Raising a lower bound with T1 and T2 operators, a few at a time: 7 electrons in 5 orbitals of CO⁻ at 1.55 Å

CO⁻, with its nuclei 1.55 Å apart along z. We keep 7 electrons in 5 atom-centred combinations of ROHF/cc-pVTZ orbitals of the doublet, and freeze the other 8. They are 1 = s(C), 2 = px(O), 3 = py(C), 4 = py(O), 5 = px(C).

Let a_p and b_p remove an up and a down electron from orbital p, and E_pq = a_p†a_q + b_p†b_q. Then H = Σ h_pq E_pq + ½ Σ (pq|rs) (E_pq E_rs − δ_qr E_ps) is defined by these rounded integrals, with h_pq = h_qp and (pq|rs) = (qp|rs) = (rs|pq). Any others are set to zero. That can drop small repulsion integrals. With that and the rounding, this H is only a model of the active space. Energies are in millihartree.
h11 = −2552, h22 = −2867, h33 = −2404, h44 = −2861, h55 = −2322, h25 = −70, h34 = −16
(11|11) = 599, (11|22) = 262, (11|33) = 546, (11|44) = 265, (11|55) = 528, (22|22) = 746, (22|33) = 304, (22|44) = 671, (22|55) = 295, (33|33) = 601, (33|44) = 312, (33|55) = 516, (44|44) = 740, (44|55) = 292, (55|55) = 551
(13|13) = 101, (15|15) = 100, (24|24) = 36, (25|25) = 3, (34|34) = 5, (35|35) = 29
(11|25) = −9, (11|34) = −19, (22|34) = −14, (33|25) = −2, (33|34) = −15, (44|34) = −15, (55|25) = −3, (55|34) = −13
(12|15) = −6, (13|14) = −8, (24|35) = 3, (25|34) = 2

E₀ is the lowest energy of this finite-basis H for 7 electrons with total spin 1/2. ⟨H⟩ is linear in the moments γ_pq = ⟨E_pq⟩ and Γ(pq|rs) = ⟨E_pq E_rs⟩ − δ_qr γ_ps, the spin-free one- and two-electron reduced density matrices (RDMs). As H is real, we can take the state to be real, with γ_pq = γ_qp and Γ(pq|rs) = Γ(rs|pq) = Γ(qp|sr). Minimizing ⟨H⟩ over all values of the moments that meet a chosen set of necessary conditions is a semidefinite program, and gives a lower bound (the variational 2-RDM method, or bootstrap).

Our operators are the excitations E_pq, the triplet excitations M_pq = √6 b_p†a_q, the singlet pairs S_pq = b_q a_p + b_p a_q, the triplet pairs T_pq = √6 a_q a_p, the hole pairs S† and T†, and c_p = √2 a_p and c†. The square roots only clear fractions. Averaging a state over all directions of its spin leaves γ and Γ unchanged, so we always do so, for trial states too. Then γ and Γ determine the averages of our operators' products, through ⟨a_p†a_q⟩ = γ_pq/2, ⟨a_p†b_r†b_s a_q⟩ = [2Γ(pq|rs) + Γ(ps|rq)]/6 and ⟨a_p†a_r†a_s a_q⟩ = [Γ(pq|rs) − Γ(ps|rq)]/6, and the same with a and b exchanged.

The N-representability conditions that we impose are:
- Sum rules, two for the number of electrons and one for the total spin: Σ γ_pp = 7, Σ_r Γ(pq|rr) = 6γ_pq and Σ Γ(pq|qp) = −12.
- The square O†O has ⟨O†O⟩ ≥ 0 for every real combination O of the operators in a chosen basis, so that their moment matrix ⟨A†B⟩ is positive semidefinite. It has a block for each type of operator, and the constant 1 counts as type E. Complete blocks give the P (S, T), Q (S†, T†) and G (E, M) conditions.

For a cubic operator O, the three-body terms cancel in the anticommutator {O†, O} = O†O + OO†, which we take as its square. So ⟨{O†, O}⟩ ≥ 0 is one more condition on the same moments (Erdahl). Cubic operators in the basis get blocks of their own, with entries ⟨{A†, B}⟩. The blocks Ec and Ma hold the products E_pq c_r (spin 1/2) and M_pq a_r (spin 3/2), and if complete they give the T2 condition. Sc and Ta hold S_pq c_r (spin 1/2) and T_pq a_r (spin 3/2), and give T1. Not all are independent, as S_pq c_r + S_qr c_p + S_rp c_q = 0.

This H is small enough to diagonalize, so we do that first. To make a trial state, we take the main kets of the exact lowest state, and optimize and round their amplitudes. This trial state, which we don't normalize, gives an upper bound. In its kets, pq creates the singlet pair a_p†b_q† + a_q†b_p†, pp creates a_p†b_p†, and a lone p creates a_p†.
ψ = 200|11 22 44 5⟩ + 142|11 22 34 5⟩ − 94|11 44 55 2⟩ + 29|11 22 33 5⟩ − 27|22 33 44 5⟩ − 26|11 34 55 2⟩ + 17|11 22 35 4⟩ + 13|33 44 55 2⟩ + 4|11 33 44 2⟩ − 3|11 33 55 2⟩
Its energy is U ≈ −10138.841, and its correlation energy, counted from the determinant of its most occupied natural orbitals, is 37. The orbitals hold 1.98, 1.88, 0.47, 1.56 and 1.12 electrons, each rounded separately. By the gap we mean U minus the lower bound, and by a gain or loss a rise or fall of the lower bound. We also use E₀ to judge our progress and decide when to stop.

We start with every linear and quadratic operator in the basis. The bound is then −10141.627.

At each step we look for single operators or small groups that would rule out the current minimizer, and shortlist them, mainly by cheap estimates that use ψ. We try each candidate by solving again, and keep the one that raises the bound most per operator. Those that we show or work through are picked afterwards: the winner, and a sample that favours large gains and violations. Choices are made before rounding, and ties or very near ties are broken arbitrarily. Gains, losses and computed bounds follow from the rounded gaps, so a very small gain or loss shows as zero. Moments, matrix entries, weights and other diagnostics are each rounded from unrounded values, so they can disagree in the last digits, or show as zero when small. Numbers are computed in floating point unless they are called proved. Proved bounds are rounded outwards, and the windows between them come from the printed numbers, as do percentages. By the minimizer we mean the optimal moments, taken near their analytic centre if they aren't unique.

The dual solution is a certificate: it writes ⟨H⟩ as the bound plus nonnegative terms, such as weighted squares. A term's slack is its value in ψ, so the slacks add up to the gap and show where the bound, or ψ, falls short. In a tight certificate, an operator's square can therefore have a large weight only if the operator nearly annihilates ψ. A certificate's split into squares isn't unique, so squares that we quote in different places can come from different splits.

Step 1. The gap is 2.786. We try 22 candidates, and show 5.
Slack in each block or other part of the certificate, leaving out any that rounds to zero: E 0.66, M 0.45, S 0.13, S† 0.88, T† 0.67.
Gains from some candidates: E53c4 and E54c3 → 0.099; M11a4 → 0.014; M13a4 and M41a4 → 0.052; M13a4, M41a4 and M51a5 → 0.116; M33a5 and M44a5 → 0.184.
A larger group can help where its members can't. So when progress is slow, we may also add many of a block's operators at once, and repeatedly drop those that the certificate needs least. Of the groups along the way that are small enough for one step (never over 14) and keep over 15% of the gain that the pruning starts with, we take the one that gains most per operator. Blocks that are hardly violated or lack fewer than four operators are left out. A dash means that the operators added gain too little to be worth pruning, or that pruning left no such group. In block Ec the pruning starts from only 64 of the missing operators.
block | lowest eigenvalue if complete | missing operators | gain from all | group left by pruning | its gain | per operator
Ec | −0.049 | 125 | 2.270 | E11c5, E15c1 | 0.416 | 0.208
Ma | −0.039 | 50 | 0.981 | M13a4, M22a3, M22a4, M24a5, M33a4, M41a4, M43a4, M52a3, M53a5 | 0.594 | 0.066
Sc | −0.068 | 50 | 0.494 | S11c3, S23c4, S33c4, S35c4, S45c3, S55c4 | 0.233 | 0.039
We keep E11c5 and E15c1.

In tables, O combines the new operators, and perhaps some already in the basis, so that its square has a negative average at the minimizer.

Step 2, showing only what we keep:
step | gap | add | O | ⟨{O†, O}⟩ | in ψ | gain
2 | 2.370 | S11c3, S33c4, S55c3 | S33c4 + 0.3 S55c3 + 0.2 S11c3 | −0.069 | 0.013 | 0.334

Step 3. The gap is 2.036. We try 37 candidates, and show 7.
Terms with most slack, taking at most one from each block: the square of E53 + 0.49 E24 + 0.45 E23 + 0.39 E45 + … with weight 20 has 0.7; the square of T34† + 0.13 T25† with weight 54 has 0.6.
Gains from some candidates: E33c5, E35c3, E44c5 and E45c4 → 0.153; E51c1, E53c4 and E54c3 → 0.062; E53c4 and E54c3 → 0.050; M33a5, M34a5, M43a5 and M44a5 → 0.154; M33a5, M34a5 and M44a5 → 0.039; S23c4, S35c4 and S45c3 → 0.041; S44c3 → 0.036.
We again add many operators at once and prune them. In block Ec the pruning starts from only 64 of the missing operators.
block | lowest eigenvalue if complete | missing operators | gain from all | group left by pruning | its gain | per operator
Ec | −0.042 | 123 | 1.538 | E11c3, E13c1, E22c4, E25c4, E33c4, E41c1, E43c4, E44c3, E53c2, E54c5, E55c3 | 0.441 | 0.040
Ma | −0.037 | 50 | 0.574 | M11a2, M13a4, M21a5, M22a3, M22a4, M24a5, M33a4, M41a4, M43a4, M51a5, M52a3, M53a5, M54a5 | 0.464 | 0.036
Sc | −0.060 | 47 | 0.400 | S11c4, S23c4, S24c3, S35c4, S44c3, S45c3, S55c4 | 0.289 | 0.041
We keep S11c4, S23c4, S24c3, S35c4, S44c3, S45c3 and S55c4.

Steps 4 to 6, showing only what we keep:
step | gap | add | O | ⟨{O†, O}⟩ | in ψ | gain
4 | 1.747 | S25c3 | S33c4 − 0.5 S25c3 + 0.4 S55c4 + 0.2 S11c3 | −0.034 | 0.022 | 0.046
5 | 1.701 | E53c4, E54c3 | E53c4 − 0.5 E54c3 | −0.033 | 0.053 | 0.071
6 | 1.630 | E23c4, E24c3 | E53c4 − 0.5 E24c3 − 0.5 E54c3 + 0.4 E23c4 | −0.026 | 0.052 | 0.127

Step 7. The gap is 1.503. We try 61 candidates, and show 7.
Slack by part: E 0.15, M 0.03, S† 0.12, T† 0.42, Ec 0.29, Sc 0.49.
Gains from some candidates: E33c5, E35c3, E44c5 and E45c4 → 0.070; E35c4 → 0.016; E54c4 → 0.004; M23a4, M33a5, M44a5 and M53a4 → 0.023; S11c5 → 0.013; S22c5, S33c5, S44c5 and S55c2 → 0.026; S22c5 and S55c2 → 0.017.
We again add many operators at once and prune them. In block Ec the pruning starts from only 64 of the missing operators.
block | lowest eigenvalue if complete | missing operators | gain from all | group left by pruning | its gain | per operator
Ec | −0.024 | 119 | 1.115 | – | – | –
Ma | −0.017 | 50 | 0.344 | M22a3, M22a4, M24a5, M43a4, M52a3, M53a5 | 0.147 | 0.025
Sc | −0.015 | 39 | 0.063 | S11c5, S22c3, S22c5, S55c2 | 0.038 | 0.010
We keep M22a3, M22a4, M24a5, M43a4, M52a3 and M53a5.

Step 8. The gap is 1.356. We try 51 candidates, and show 7.
Terms with most slack: the square of T34† + 0.21 T25† with weight 30 has 0.33; the square of S35c4 − 0.49 S45c3 − 0.33 S23c4 + 0.26 S24c3 with weight 4.0 has 0.26.
Gains from some candidates: E24c4 and E53c3 → 0.114; E35c4, E53c3 and E54c4 → 0.153; E53c3 and E54c4 → 0.106; M11a2 → 0.003; M33a4 → 0.015; S11c5 → 0.009; S33c5 and S44c5 → 0.018.
We again add many operators at once and prune them. In block Ec the pruning starts from only 64 of the missing operators.
block | lowest eigenvalue if complete | missing operators | gain from all | group left by pruning | its gain | per operator
Ec | −0.033 | 119 | 0.968 | E53c3, E54c4 | 0.106 | 0.053
Ma | −0.021 | 44 | 0.197 | M11a2, M11a5, M13a4, M21a5, M23a4, M23a5, M33a4, M33a5, M41a4, M44a5, M51a5, M53a4 | 0.144 | 0.012
Sc | −0.021 | 39 | 0.074 | – | – | –
We keep E24c4 and E53c3.

If a square averages to −v at the minimizer, forcing it up to zero should raise the bound by about kv²/2, where k is its stiffness. A new operator often gains more than that, since it allows other squares too. One extra solve gives the stiffness of every square: 1/k = gᵀ(∇²Φ)⁻¹g, where g is the gradient of that average with respect to the independent moments, and Φ = −μ Σ log det is the interior-point solver's barrier, summed over the blocks and scalar inequalities, at the central path's point with μ = gap/200.

Step 9. The gap is 1.242. We try 49 candidates, and show 7.
add | lowest eigenvector of the enlarged matrix | eigenvalue −v | eigenvector's square in ψ | k | kv²/2 | gain
E35c4 | 0.7 E53c4 + 0.4 E23c4 + 0.4 E24c4 + 0.04 E35c4 + … | −0.0022 | 0.010 | 7200 | 0.017 | 0.027
E35c4, E54c4 | 0.7 E53c4 − 0.4 E54c4 − 0.4 E24c3 + 0.3 E23c4 + … | −0.0070 | 0.0093 | 780 | 0.019 | 0.043
E54c4 | 0.7 E53c4 − 0.4 E54c4 − 0.3 E24c3 + 0.3 E23c4 + … | −0.0039 | 0.0082 | 690 | 0.005 | 0.006
M23a5 | 0.8 M43a4 − 0.4 M22a3 − 0.3 M22a4 + 0.08 M23a5 + … | −0.0019 | 0.0070 | 22000 | 0.040 | 0.041
S11c5, S22c5, S55c2 | 0.8 S35c4 − 0.4 S55c2 − 0.4 S45c3 − 0.3 S23c4 + … | −0.0058 | 0.046 | 1200 | 0.020 | 0.026
S44c2 | 0.8 S35c4 − 0.4 S45c3 − 0.4 S23c4 − 0.04 S44c2 + … | −0.00050 | 0.041 | 4400 | 0.001 | 0.003
S55c2 | 0.8 S35c4 − 0.4 S45c3 − 0.3 S23c4 − 0.03 S55c2 + … | −0.00034 | 0.041 | 4900 | <0.001 | 0.002
We keep M23a5, which takes two electrons from py(C) and px(C) and puts one into px(O). The new certificate has M23a5 in the square of M43a4 − 0.39 M22a3 − 0.34 M22a4 + 0.16 M53a5 + 0.08 M23a5 + …, with weight 19, and its cross terms with M23a5 supply −1.5 of the coefficient −6 of Γ(25|55) in ⟨H⟩.

Step 10. The gap is 1.201. We try 67 candidates, and show 9.
The minimizer has Γ(22|33) = 0.95 (0.91 in ψ) and Γ(45|54) = −0.74 (−0.81 in ψ; coefficient 0 in ⟨H⟩). For A = M23a4, B = M53a4 and C = M34a5,
⟨{A†, A}⟩ = 3γ22 − 2Γ(22|33) − 2Γ(22|44) − Γ(23|32) − Γ(24|42) + Γ(33|44) − Γ(34|43) = 0.021
⟨{A†, B}⟩ = 3γ25 − Γ(23|35) − Γ(24|45) − 2Γ(25|33) − 2Γ(25|44) = −0.0318, ⟨{B†, B}⟩ = 3γ55 + Γ(33|44) − 2Γ(33|55) − Γ(34|43) − Γ(35|53) − 2Γ(44|55) − Γ(45|54) = 0.039
⟨{A†, C}⟩ = 3Γ(23|53) = −0.079, ⟨{B†, C}⟩ = 3Γ(35|35) = −0.069, ⟨{C†, C}⟩ = 3γ33 − 2Γ(33|44) − 2Γ(33|55) − Γ(34|43) − Γ(35|53) + Γ(44|55) − Γ(45|54) = 1.97
So O = A + 0.8B + 0.1C has ⟨{O†, O}⟩ = −0.012, against 0.024 in ψ.
Adding M23a4, M34a5 and M53a4 would give the enlarged matrix the lowest eigenvalue −0.0084, whose eigenvector's square has stiffness 620, which suggests a gain of 0.022. They gain 0.019, though none of them helps alone.
Other candidates:
add | eigenvector | −v | in ψ | k | kv²/2 | gain
E35c4 | 0.7 E53c4 + 0.4 E23c4 + 0.4 E24c4 + 0.05 E35c4 + … | −0.0027 | 0.0092 | 6400 | 0.023 | 0.033
E35c4, E54c4 | 0.6 E53c4 + 0.4 E23c4 − 0.4 E24c3 − 0.3 E54c4 + … | −0.0050 | 0.0077 | 1200 | 0.015 | 0.041
M11a2 | M11a2 | −0.00033 | 0 | 2300 | <0.001 | 0.000
M11a3 | 0.7 M43a4 − 0.6 M11a3 − 0.3 M22a3 − 0.2 M22a4 + … | −0.00064 | 0.0041 | 5900 | 0.001 | 0.001
S11c5, S22c5, S55c2 | 0.8 S35c4 − 0.4 S45c3 − 0.4 S55c2 − 0.3 S23c4 + … | −0.0056 | 0.045 | 1400 | 0.022 | 0.023
S22c4, S23c5, S24c5 | 0.9 S33c4 + 0.3 S44c3 + 0.3 S23c5 + 0.1 S25c3 + … | −0.0031 | 0.011 | 1000 | 0.005 | 0.016
S24c5, S35c2 | 0.9 S33c4 + 0.3 S44c3 − 0.2 S35c2 − 0.1 S25c3 + … | −0.0028 | 0.011 | 1500 | 0.006 | 0.015
S35c2, S45c2 | 0.9 S33c4 + 0.3 S44c3 − 0.1 S35c2 + 0.1 S55c4 + … | −0.00088 | 0.0084 | 4300 | 0.002 | 0.006
We keep E35c4, which takes two electrons from py(O) and px(C) and puts one into py(C).

Step 11. The gap is 1.168. We try 63 candidates, and show 7.
Gains from some candidates: E33c5, E35c3, E44c5 and E45c4 → 0.047; M21a3, M21a4, M41a5 and M51a3 → 0.002; M23a4, M34a5 and M53a4 → 0.020; M23a4 and M53a4 → 0.010; M33a4 → 0.003; S11c5, S22c5, S44c2 and S55c2 → 0.017; S22c5 and S55c2 → 0.010.
We again add many operators at once and prune them. In block Ec the pruning starts from only 64 of the missing operators.
block | lowest eigenvalue if complete | missing operators | gain from all | group left by pruning | its gain | per operator
Ec | −0.024 | 116 | 0.781 | E13c1, E22c4, E24c5, E25c3, E25c4, E33c4, E34c3, E41c1, E43c3, E44c3, E44c4, E55c3, E55c4 | 0.129 | 0.010
Ma | −0.012 | 43 | 0.130 | M11a2, M11a4, M11a5, M13a4, M21a5, M23a4, M33a4, M33a5, M41a4, M44a5, M51a5, M53a4 | 0.104 | 0.0087
Sc | −0.0052 | 39 | 0.035 | S22c3, S22c5, S55c2 | 0.017 | 0.0057
We keep E33c5, E35c3, E44c5 and E45c4.

Step 12. The gap is 1.121. We try 44 candidates, and show 8.
add | eigenvector | −v | in ψ | k | kv²/2 | gain
E54c4 | 0.6 E53c4 − 0.4 E54c4 − 0.4 E24c3 + 0.3 E23c4 + … | −0.0061 | 0.0061 | 780 | 0.015 | 0.023
E55c5 | 0.5 E53c4 + 0.4 E35c3 + 0.4 E23c4 − 0.023 E55c5 + … | −0.00019 | 0.0052 | 13000 | <0.001 | 0.002
M11a3 | 0.7 M43a4 − 0.6 M11a3 − 0.3 M22a3 − 0.2 M22a4 + … | −0.00083 | 0.0051 | 8400 | 0.003 | 0.009
M33a4 | 0.8 M43a4 − 0.4 M22a3 − 0.3 M22a4 + 0.2 M33a4 + … | −0.0029 | 0.0075 | 6200 | 0.026 | 0.046
M54a5 | 0.7 M43a4 − 0.5 M22a3 − 0.3 M52a3 − 0.07 M54a5 + … | −0.0022 | 0.0050 | 3700 | 0.009 | 0.014
S22c3 | 0.9 S33c4 + 0.3 S44c3 + 0.2 S55c4 + 0.03 S22c3 + … | −0.0011 | 0.0045 | 6000 | 0.004 | 0.009
S33c5 | 0.8 S35c4 − 0.4 S45c3 − 0.3 S23c4 − 0.023 S33c5 + … | −0.00063 | 0.042 | 2900 | 0.001 | 0.002
S44c2 | 0.8 S35c4 − 0.4 S45c3 − 0.4 S23c4 − 0.04 S44c2 + … | −0.00082 | 0.042 | 3000 | 0.001 | 0.003
We keep M33a4, which takes two electrons from py(C) and py(O) and puts one into py(C). The new certificate has M33a4 in the square of M43a4 − 0.45 M22a3 − 0.35 M22a4 + 0.11 M33a4 + …, with weight 20, and its cross terms with M33a4 supply −14 of the coefficient −30 of Γ(34|44) in ⟨H⟩.

Step 13. The gap is 1.075. We try 57 candidates, and show 10.
The minimizer has Γ(22|33) = 0.96 (0.91 in ψ) and Γ(25|33) = 0.106 (0.089 in ψ; coefficient −4 in ⟨H⟩). For A = M23a4 and B = M53a4,
⟨{A†, A}⟩ = 3γ22 − 2Γ(22|33) − 2Γ(22|44) − Γ(23|32) − Γ(24|42) + Γ(33|44) − Γ(34|43) = 0.031
⟨{A†, B}⟩ = 3γ25 − Γ(23|35) − Γ(24|45) − 2Γ(25|33) − 2Γ(25|44) = −0.0441, ⟨{B†, B}⟩ = 3γ55 + Γ(33|44) − 2Γ(33|55) − Γ(34|43) − Γ(35|53) − 2Γ(44|55) − Γ(45|54) = 0.049
So O = A + 0.8B has ⟨{O†, O}⟩ = −0.0082, against 0.014 in ψ.
Adding M23a4 and M53a4 would give eigenvalue −0.0047 and stiffness 1000, so we expect 0.011. They gain 0.016, though neither helps alone.
Other candidates:
add | eigenvector | −v | in ψ | k | kv²/2 | gain
E23c3 | 0.7 E23c4 + 0.4 E23c3 + 0.4 E53c4 + 0.4 E24c4 + … | −0.0023 | 0.0058 | 5400 | 0.014 | 0.027
E32c3 | 0.5 E35c3 + 0.4 E53c4 + 0.4 E45c4 − 0.021 E32c3 + … | −0.00028 | 0.0052 | 11000 | <0.001 | 0.005
E43c5 | 0.5 E53c4 + 0.4 E35c3 + 0.4 E23c4 − 0.013 E43c5 + … | −0.00018 | 0.0048 | 28000 | <0.001 | 0.004
E54c4 | 0.5 E53c4 + 0.4 E23c4 − 0.4 E24c3 − 0.3 E54c4 + … | −0.00068 | 0.0044 | 3400 | 0.001 | 0.003
M11a2 | M11a2 | −0.0014 | 0 | 2200 | 0.002 | 0.002
M52a4 | 0.8 M43a4 − 0.4 M22a3 − 0.2 M52a3 + 0.03 M52a4 + … | −0.00015 | 0.0080 | 71000 | 0.001 | 0.003
S22c3 | 0.9 S33c4 + 0.2 S44c3 + 0.2 S55c4 + 0.03 S22c3 + … | −0.0016 | 0.0058 | 4000 | 0.005 | 0.012
S23c5 | 0.9 S33c4 + 0.2 S44c3 + 0.2 S55c4 − 0.04 S23c5 + … | −0.00021 | 0.0053 | 11000 | <0.001 | 0.002
S35c2 | 0.9 S33c4 + 0.2 S44c3 + 0.2 S55c4 + 0.04 S35c2 + … | −0.00021 | 0.0053 | 10000 | <0.001 | 0.002
We keep E23c3, which takes two electrons from py(C) and puts one into px(O). To see why E23c4 and E23c3 go together, note that (E23c4)†|11 22 34 5⟩ = −(E23c3)†|11 22 44 5⟩. These kets have amplitudes 142 and 200 in ψ, so they cancel in the adjoint of E23c4 + 0.71 E23c3. Its square averages to 0.040 in ψ, against 0.43 for E23c4 alone. The new certificate has E23c3 in the square of E15c1 + 0.67 E23c4 + 0.57 E35c3 + 0.32 E23c3 + …, with weight 16, and its cross terms with E23c3 supply −7.0 of the coefficient −28 of Γ(22|34) in ⟨H⟩.

Step 14. The gap is 1.048. We try 47 candidates, and show 9.
Slack by part: E 0.23, S† 0.09, T† 0.30, Ec 0.12, Ma 0.22, Sc 0.09.
For A = M11a4,
⟨{A†, A}⟩ = 3γ11 − 3Γ(11|11) − Γ(11|44) − 2Γ(14|41) = −0.0010
So O = A has ⟨{O†, O}⟩ = −0.0010, against 0 in ψ.
Adding M11a4 would give eigenvalue −0.0012 and stiffness 6600, so we expect 0.005. It gains 0.007.
Other candidates:
add | eigenvector | −v | in ψ | k | kv²/2 | gain
E25c5 | 0.6 E35c3 + 0.4 E23c4 + 0.4 E45c4 + 0.1 E25c5 + … | −0.00089 | 0.0052 | 9300 | 0.004 | 0.018
E32c3 | 0.6 E35c3 + 0.4 E45c4 + 0.4 E23c4 − 0.022 E32c3 + … | −0.00028 | 0.0043 | 12000 | <0.001 | 0.005
E54c4 | 0.6 E53c4 + 0.5 E23c4 − 0.4 E54c4 + 0.3 E53c3 + … | −0.0037 | 0.0058 | 1100 | 0.008 | 0.033
M11a3 | 0.6 M43a4 − 0.6 M11a3 − 0.3 M22a3 − 0.2 M22a4 + … | −0.0012 | 0.0043 | 8000 | 0.006 | 0.010
M23a4, M53a4 | 0.8 M23a4 + 0.6 M53a4 | −0.0052 | 0.0083 | 860 | 0.012 | 0.013
S22c3 | 0.9 S33c4 + 0.2 S44c3 + 0.2 S55c4 + 0.03 S22c3 + … | −0.0014 | 0.0057 | 4700 | 0.005 | 0.011
S22c4 | 0.9 S33c4 + 0.2 S44c3 + 0.2 S55c4 + 0.013 S22c4 + … | −0.00076 | 0.0052 | 8900 | 0.003 | 0.006
S33c5 | 0.8 S35c4 − 0.4 S45c3 − 0.4 S23c4 − 0.017 S33c5 + … | −0.00035 | 0.040 | 990 | <0.001 | 0.000
We keep E54c4, which takes two electrons from py(O) and puts one into px(C). Note that E53c4|11 22 34 5⟩ = E54c4|11 22 44 5⟩ and E53c4|11 22 35 4⟩ = −2 E54c4|11 22 44 5⟩. In ψ, |11 22 34 5⟩, |11 22 35 4⟩ and |11 22 44 5⟩ have amplitudes 142, 17 and 200, so they cancel in E53c4 − 0.54 E54c4. Its square averages to 0.21 in ψ, against 0.30 for E53c4 alone. The new certificate has E54c4 in the square of E15c1 + 0.56 E23c4 + 0.52 E11c5 + 0.37 E53c4 − 0.24 E54c4 + …, with weight 27.

Step 15. The gap is 1.015. We try 64 candidates, and show 8.
Terms with most slack: the square of T34† + 0.1 T25† with weight 21 has 0.22; the square of E44 + 0.94 E22 − 0.81 E43 − 2.24 + … with weight 82 has 0.20.
The minimizer has Γ(22|33) = 0.95 (0.91 in ψ) and Γ(25|33) = 0.105 (0.089 in ψ; coefficient −4 in ⟨H⟩). For A = M23a4, B = M53a4 and C = M34a5,
⟨{A†, A}⟩ = 3γ22 − 2Γ(22|33) − 2Γ(22|44) − Γ(23|32) − Γ(24|42) + Γ(33|44) − Γ(34|43) = 0.0305
⟨{A†, B}⟩ = 3γ25 − Γ(23|35) − Γ(24|45) − 2Γ(25|33) − 2Γ(25|44) = −0.0427, ⟨{B†, B}⟩ = 3γ55 + Γ(33|44) − 2Γ(33|55) − Γ(34|43) − Γ(35|53) − 2Γ(44|55) − Γ(45|54) = 0.052
⟨{A†, C}⟩ = 3Γ(23|53) = −0.03, ⟨{B†, C}⟩ = 3Γ(35|35) = −0.03, ⟨{C†, C}⟩ = 3γ33 − 2Γ(33|44) − 2Γ(33|55) − Γ(34|43) − Γ(35|53) + Γ(44|55) − Γ(45|54) = 1.95
So O = A + 0.8B + 0.03C has ⟨{O†, O}⟩ = −0.0060, against 0.013 in ψ.
Adding M23a4, M34a5 and M53a4 would give eigenvalue −0.0036 and stiffness 700, so we expect 0.005. They gain 0.003, though none of them helps alone.
Other candidates:
add | eigenvector | −v | in ψ | k | kv²/2 | gain
E25c5 | 0.6 E35c3 + 0.4 E23c4 + 0.4 E45c4 + 0.1 E25c5 + … | −0.00075 | 0.0052 | 11000 | 0.003 | 0.015
E32c3, E33c2, E45c3 | 0.6 E35c3 + 0.5 E45c4 + 0.3 E23c4 + 0.3 E33c5 + … | −0.0015 | 0.0056 | 6500 | 0.007 | 0.020
E55c5 | 0.6 E35c3 + 0.4 E45c4 + 0.4 E23c4 − 0.03 E55c5 + … | −0.00028 | 0.0043 | 12000 | <0.001 | 0.005
M11a2 | M11a2 | −0.0019 | 0 | 2200 | 0.004 | 0.003
M11a3 | 0.6 M43a4 − 0.6 M11a3 − 0.3 M22a3 − 0.2 M22a4 + … | −0.0010 | 0.0037 | 7700 | 0.004 | 0.008
S11c5 | 0.8 S35c4 − 0.4 S45c3 − 0.4 S23c4 + 0.016 S11c5 + … | −0.0011 | 0.038 | 970 | 0.001 | 0.001
S22c3 | 0.9 S33c4 + 0.2 S44c3 − 0.2 S25c3 + 0.03 S22c3 + … | −0.0017 | 0.0056 | 4200 | 0.006 | 0.013
We keep E25c5, which takes two electrons from px(C) and puts one into px(O).

Step 16. The gap is 1.000. We try 58 candidates, and show 4.
Gains from some candidates: E32c3 and E45c3 → 0.021; E45c3 → 0.014; M11a2 → 0.004; S22c3 → 0.013.
We again add many operators at once and prune them. In block Ec the pruning starts from only 64 of the missing operators.
block | lowest eigenvalue if complete | missing operators | gain from all | group left by pruning | its gain | per operator
Ec | −0.021 | 109 | 0.718 | E13c1, E22c4, E23c2, E25c3, E25c4, E33c4, E34c3, E41c1, E43c3, E44c3, E53c2, E54c5, E55c3 | 0.272 | 0.021
Ma | −0.0060 | 42 | 0.066 | M11a2, M11a4, M11a5, M13a4, M21a5, M41a4, M51a5 | 0.037 | 0.0053
Sc | −0.0044 | 39 | 0.020 | – | – | –
We keep E13c1, E22c4, E23c2, E25c3, E25c4, E33c4, E34c3, E41c1, E43c3, E44c3, E53c2, E54c5 and E55c3.

At steps 2, 4 and 9 we also tried adding many operators at once and pruning them, but got no better small group. With 48 operators added, the bound is −10139.569 and the gap is 0.728. We stop here to keep the program small.

To judge what completing one block would gain, we can add up kv²/2 over the negative eigenvectors that it would have at the last minimizer:
block | lowest eigenvalue | Σ kv²/2 | gain
Ec | −0.016 | 0.20 | 0.446
Ma | −0.0022 | 0.015 | 0.023
Sc | −0.0084 | 0.006 | 0.021
Ta | 0.045 | 0 | 0.000
Completing every cubic block would leave a gap of 0.264.

To see which of the first 15 choices still matter, we take each out of the final basis in turn:
operators | gain when added | loss if removed now
E11c5, E15c1 | 0.416 | 0.649
S11c3, S33c4, S55c3 | 0.334 | 0.245
S11c4, S23c4, S24c3, S35c4, S44c3, S45c3, S55c4 | 0.289 | 0.244
S25c3 | 0.046 | 0.173
E53c4, E54c3 | 0.071 | 0.268
E23c4, E24c3 | 0.127 | 0.249
M22a3, M22a4, M24a5, M43a4, M52a3, M53a5 | 0.147 | 0.316
E24c4, E53c3 | 0.114 | 0.123
M23a5 | 0.041 | 0.037
E35c4 | 0.033 | 0.024
E33c5, E35c3, E44c5, E45c4 | 0.047 | 0.081
M33a4 | 0.046 | 0.254
E23c3 | 0.027 | 0.014
E54c4 | 0.033 | 0.037
E25c5 | 0.015 | 0.002

A cheaper search takes the candidate with the highest score per operator at each step, without trying the others. Let −v be the lowest eigenvalue that the candidate's block would have at the minimizer, and s the average in ψ of that eigenvector's square. To offset the factors √6, we divide the violations in blocks Ma and Ta by 1.5 before comparing them. From the same start, each score picks up to 13 operators, and stops sooner if it finds no candidate that fits. These are its picks, and the gap after each:
By the violation v: E53c4 and E54c3 → 2.687; S11c3 and S33c4 → 2.602; S55c4 → 2.528; S25c3 → 2.452; S22c3 and S25c4 → 2.427; S55c3 → 2.417; E11c5 and E15c1 → 1.849; S24c5 and S35c2 → 1.800.
By the relative violation v/(v + s): M11a2 → 2.786; M11a4 → 2.772; M11a3 → 2.756; M11a5 → 2.747; M33a4 → 2.746; M43a4 → 2.745; M42a3 → 2.745; M43a5 → 2.745; M32a3 → 2.745; M42a4 → 2.744; M34a5 → 2.744; S11c3 and S33c4 → 2.698.
By their product v²/(v + s): S11c4, S33c4, S44c3 and S55c3 → 2.608; M33a5 and M44a5 → 2.449; S22c3, S25c3, S25c4 and S55c4 → 2.333; M11a4 → 2.294; M11a2 → 2.276; S11c3 → 2.247.
By the estimate kv²/2, capped at gap × v/(v + s): M33a5 and M44a5 → 2.602; S11c4, S33c4, S44c3 and S55c4 → 2.448; S25c4 → 2.366; M11a4 → 2.326; M23a4 and M53a4 → 2.266; M11a2 → 2.244; S22c3 → 2.207; M11a5 → 2.190.
The search above, which also added many operators at once and pruned them, left 1.701 after 13 operators.

The sum-of-squares certificate for the conditions that we chose, rounded to rational numbers and verified in exact arithmetic, proves E₀ ≥ −10139.569. These are some of its main squares:
weight | operator | slack
58 | E44 + 0.92 E22 − 0.89 E43 − 1.97 + … | 0.10
42 | E15c1 + 0.51 E11c5 + 0.26 E23c4 + 0.22 E53c4 + … | 0.04
32 | E13c1 + 0.8 E44c3 + 0.4 E43c3 − 0.34 E55c3 + … | 0.22
26 | M43a4 − 0.41 M22a3 + 0.29 M33a4 − 0.27 M22a4 + … | 0.20
5.2 | S33c4 + 0.36 S44c3 + 0.3 S55c4 − 0.26 S25c3 + … | 0.05
1.8 | E23c4 + 0.86 E53c4 + 0.77 E35c3 + 0.56 E45c4 + … | 0.03
The operator E44 − 2 E43 takes an electron from the combination of orbitals φ4 − 2φ3 (where φ_p is orbital p), which holds only 0.08 electrons. So its square averages to only 0.47 in ψ, against 2.7 for E44 alone.
Note that E15c1|11 22 44 5⟩ = −0.5 E11c5|11 22 44 5⟩. So this ket of ψ is annihilated by E15c1 + 0.5 E11c5. Its square averages to 0 in ψ, against 2.0 for E15c1 alone.
Note that (E13c1)†|11 22 44 5⟩ = −0.5 (E44c3)†|11 22 44 5⟩. So this ket of ψ is annihilated by the adjoint of E13c1 + 0.5 E44c3. Its square averages to 0.25 in ψ, against 2.0 for E13c1 alone.

With the trial state, we have proved −10139.569 ≤ E₀ ≤ −10138.840, a window of 0.729, or 2.0% of ψ's correlation energy. Our earlier diagonalization gave E₀ ≈ −10138.860, so the lower bound is off by 0.709 and the upper by 0.020.